Order of two Bloch levels at k = (1/2, 1/2, 0) in a base-centred orthorhombic lattice with space group Cmc2₁

A particle in the infinite continuum has H = −∇² + V, with

V = 3 C₁ + 4 C₂ + 4 C₃
C₁ = cos x cos y
C₂ = cos x sin y sin z
C₃ = sin 2y cos z

The coordinates are the phases bᵢ·r of the conventional cell's reciprocal basis, so ∇² = ∂x² + 1.5∂y² + 2∂z², with energies in units of ħ²b₁²/2m. Reciprocal vectors G = (h, j, l) have integer entries with h + j even, and |G|² = h² + 1.5j² + 2l².

At Bloch vector k = (1/2, 1/2, 0), sector A is odd under (x, y, z) → (−x, −y, z + π). Sector B is even under (−x, −y, z + π). Bound their lowest levels, E_A and E_B, and Δ = E_B − E_A.

Bounds are rounded outwards (lower ones down, upper ones up), and each term in a sum's upper bound is rounded up. Percentages, and bounds on Δ for this V, come from the printed numbers.

Term by term V ≥ −(3×1 + 4×1 + 4×1) = −11, and subdividing the cell proves V ≥ v = −7.03.

Sector A has symmetrized waves of kinetic energy 0.625, 2.625, 2.625, …, of which ten are needed.

function | kinetic energy t | mean square
f₁ = sin(x/2 + y/2) | 0.625 | 1/2
f₂ = sin(3x/2 − y/2) | 2.625 | 1/2
f₃ = cos(x/2 + y/2) sin z | 2.625 | 1/4
f₄ = sin(x/2 − 3y/2) | 3.625 | 1/2
f₅ = cos(3x/2 − y/2) sin z | 4.625 | 1/4
f₆ = sin(3x/2 + 3y/2) | 5.625 | 1/2
f₇ = cos(x/2 − 3y/2) cos z | 5.625 | 1/4
f₈ = cos(x/2 − 3y/2) sin z | 5.625 | 1/4
f₉ = cos(3x/2 + 3y/2) sin z | 7.625 | 1/4
f₁₀ = cos(x/2 + 5y/2) cos z | 11.625 | 1/4

C₁f₁ = −(1/4) f₁ + (1/4) f₂ − (1/4) f₄ + (1/4) f₆
C₂f₁ = (1/4) f₃ + (1/4) f₅ − (1/4) f₈ − (1/4) f₉
C₃f₁ = (1/2) f₇ − (1/2) f₁₀
Vf₁ = −0.75 f₁ + 0.75 f₂ + f₃ − 0.75 f₄ + f₅ + 0.75 f₆ + 2 f₇ − f₈ − f₉ − 2 f₁₀

So f₁ has energy θ = 0.625 − 0.75 = −0.125, and squared couplings (after normalization) w₂ = 0.75² = 0.5625, w₃ = 1²/2 = 0.5, w₄ = 0.75² = 0.5625, w₅ = 1²/2 = 0.5, w₆ = 0.75² = 0.5625, w₇ = 2²/2 = 2, w₈ = 1²/2 = 0.5, w₉ = 1²/2 = 0.5 and w₁₀ = 2²/2 = 2. W = V − v is nonnegative with mean 6.28 in f₁, so Cauchy–Schwarz gives W ≥ |Wf₁⟩⟨Wf₁|/⟨f₁, Wf₁⟩ (Aronszajn). This rank-one term lifts the lowest level of −∇² + v from −6.405 to at least E, for any E between that and the next level, −4.405, at which Σ w/(t + v − E) ≤ 6.28²/(E + 6.405) − 6.28. At E = −4.5 the left side is 1.0625/0.095 + 0.5625/1.095 + 0.5/2.095 + 3.0625/3.095 + 0.5/5.095 + 2/9.095 ≤ 11.185 + 0.514 + 0.239 + 0.990 + 0.099 + 0.220 = 13.247 and the right is at least 14.422, so E_A ≥ −4.5. V averages 0 in f₇, so f₁ + u f₇ has energy (−0.125 + 2 u + 2.8125 u²)/(1 + 0.5 u²), and u = −0.33 gives E_A ≤ −0.45.

Sector B starts at t = 0.625, 2.625, 2.625, …, of which ten are needed.

function | t | mean square
g₁ = cos(x/2 + y/2) | 0.625 | 1/2
g₂ = cos(3x/2 − y/2) | 2.625 | 1/2
g₃ = sin(x/2 + y/2) sin z | 2.625 | 1/4
g₄ = cos(x/2 − 3y/2) | 3.625 | 1/2
g₅ = sin(3x/2 − y/2) sin z | 4.625 | 1/4
g₆ = cos(3x/2 + 3y/2) | 5.625 | 1/2
g₇ = sin(x/2 − 3y/2) sin z | 5.625 | 1/4
g₈ = sin(x/2 − 3y/2) cos z | 5.625 | 1/4
g₉ = sin(3x/2 + 3y/2) sin z | 7.625 | 1/4
g₁₀ = sin(x/2 + 5y/2) cos z | 11.625 | 1/4

C₁g₁ = (1/4) g₁ + (1/4) g₂ + (1/4) g₄ + (1/4) g₆
C₂g₁ = (1/4) g₃ − (1/4) g₅ − (1/4) g₇ + (1/4) g₉
C₃g₁ = −(1/2) g₈ + (1/2) g₁₀
Vg₁ = 0.75 g₁ + 0.75 g₂ + g₃ + 0.75 g₄ − g₅ + 0.75 g₆ − g₇ − 2 g₈ + g₉ + 2 g₁₀

Here θ = 0.625 + 0.75 = 1.375, and w₂ = 0.75² = 0.5625, w₃ = 1²/2 = 0.5, w₄ = 0.75² = 0.5625, w₅ = 1²/2 = 0.5, w₆ = 0.75² = 0.5625, w₇ = 1²/2 = 0.5, w₈ = 2²/2 = 2, w₉ = 1²/2 = 0.5 and w₁₀ = 2²/2 = 2. Now W has mean 7.78, and E = −4.46 lies between −6.405 and −4.405. The sum is 1.0625/0.055 + 0.5625/1.055 + 0.5/2.055 + 3.0625/3.055 + 0.5/5.055 + 2/9.055 ≤ 19.319 + 0.534 + 0.244 + 1.003 + 0.099 + 0.221 = 21.420, against 7.78²/1.945 − 7.78 ≥ 23.34, so E_B ≥ −4.46. V averages 0 in g₈, so g₁ + u g₈ has energy (1.375 − 2 u + 2.8125 u²)/(1 + 0.5 u²), and u = 0.43 gives E_B ≤ 0.95.

So far −4.01 ≤ Δ ≤ 5.45, which leaves the order open. Now let P project on a sector's n functions of least kinetic energy, listed above or not. Ritz's upper bound ignores the rest. Schur's lower bound keeps the couplings to them, but lowers V to −7.03 among them. Aronszajn's lowers W = V + 7.03 ≥ 0 to WP(PWP)⁻¹PW, and also bounds the second level, which Temple's inequality needs.

sector | n | Ritz (upper) | Schur | Aronszajn | Temple | (upper − best lower)/splitting | time
A | 1 | −0.12 | −4.79 | −4.50 | no bound | 544% | 4 ms
A | 4 | −0.51 | −4.26 | −3.59 | no bound | 382% | 5 ms
A | 10 | −1.18 | −2.03 | −1.87 | −6.67 | 86% | 6 ms
A | 28 | −1.491 | −1.589 | −1.576 | −1.877 | 11% | 7 ms
A | 63 | −1.541 | −1.554 | −1.553 | −1.631 | 1.5% | 17 ms
A | 153 | −1.55035 | −1.55055 | −1.55055 | −1.55317 | 0.025% | 62 ms
A | 271 | −1.5505123 | −1.5505196 | −1.5505194 | −1.5506683 | 0.00088% | 0.2 s
B | 1 | 1.38 | −4.67 | −4.46 | no bound | 725% | 5 ms
B | 4 | 0.84 | −4.27 | −3.55 | no bound | 545% | 5 ms
B | 10 | −0.38 | −1.37 | −1.09 | no bound | 88% | 5 ms
B | 28 | −0.63 | −0.81 | −0.79 | −2.49 | 20% | 8 ms
B | 63 | −0.734 | −0.749 | −0.748 | −0.982 | 1.7% | 17 ms
B | 153 | −0.74454 | −0.74483 | −0.74482 | −0.75484 | 0.035% | 61 ms
B | 271 | −0.7447813 | −0.7447887 | −0.7447885 | −0.7451619 | 0.00089% | 0.2 s

Hence 0.8057238 ≤ Δ ≤ 0.8057381, and A is lower. Among all the levels at this k (uncertified), E_A is band 1 and E_B is band 2.

First-order perturbation theory gives Δ = 1.5. Second order gives −0.125 − 1.0625/2 − 0.5625/3 − 0.5/4 − 3.0625/5 − 0.5/7 − 2/11 ≈ −1.834 for A, which is provably too low, by about 35% of |Δ|. For B it gives 1.375 − 1.0625/2 − 0.5625/3 − 0.5/4 − 3.0625/5 − 0.5/7 − 2/11 ≈ −0.334, which is provably too high, by about 51% of |Δ|.

By Hellmann–Feynman, ⟨C⟩ is a level's slope in that term's amplitude. The means in the converged states are uncertified, and the last column is proved.

term | mean in f₁ | in state A | in g₁ | in state B | Δ without the term
C₁ | −1/4 | −0.51 | 1/4 | −0.37 | [−0.000006, 0.000006]
C₂ | 0 | −0.18 | 0 | −0.30 | [1.05, 1.06]
C₃ | 0 | −0.25 | 0 | −0.32 | [0.950, 0.951]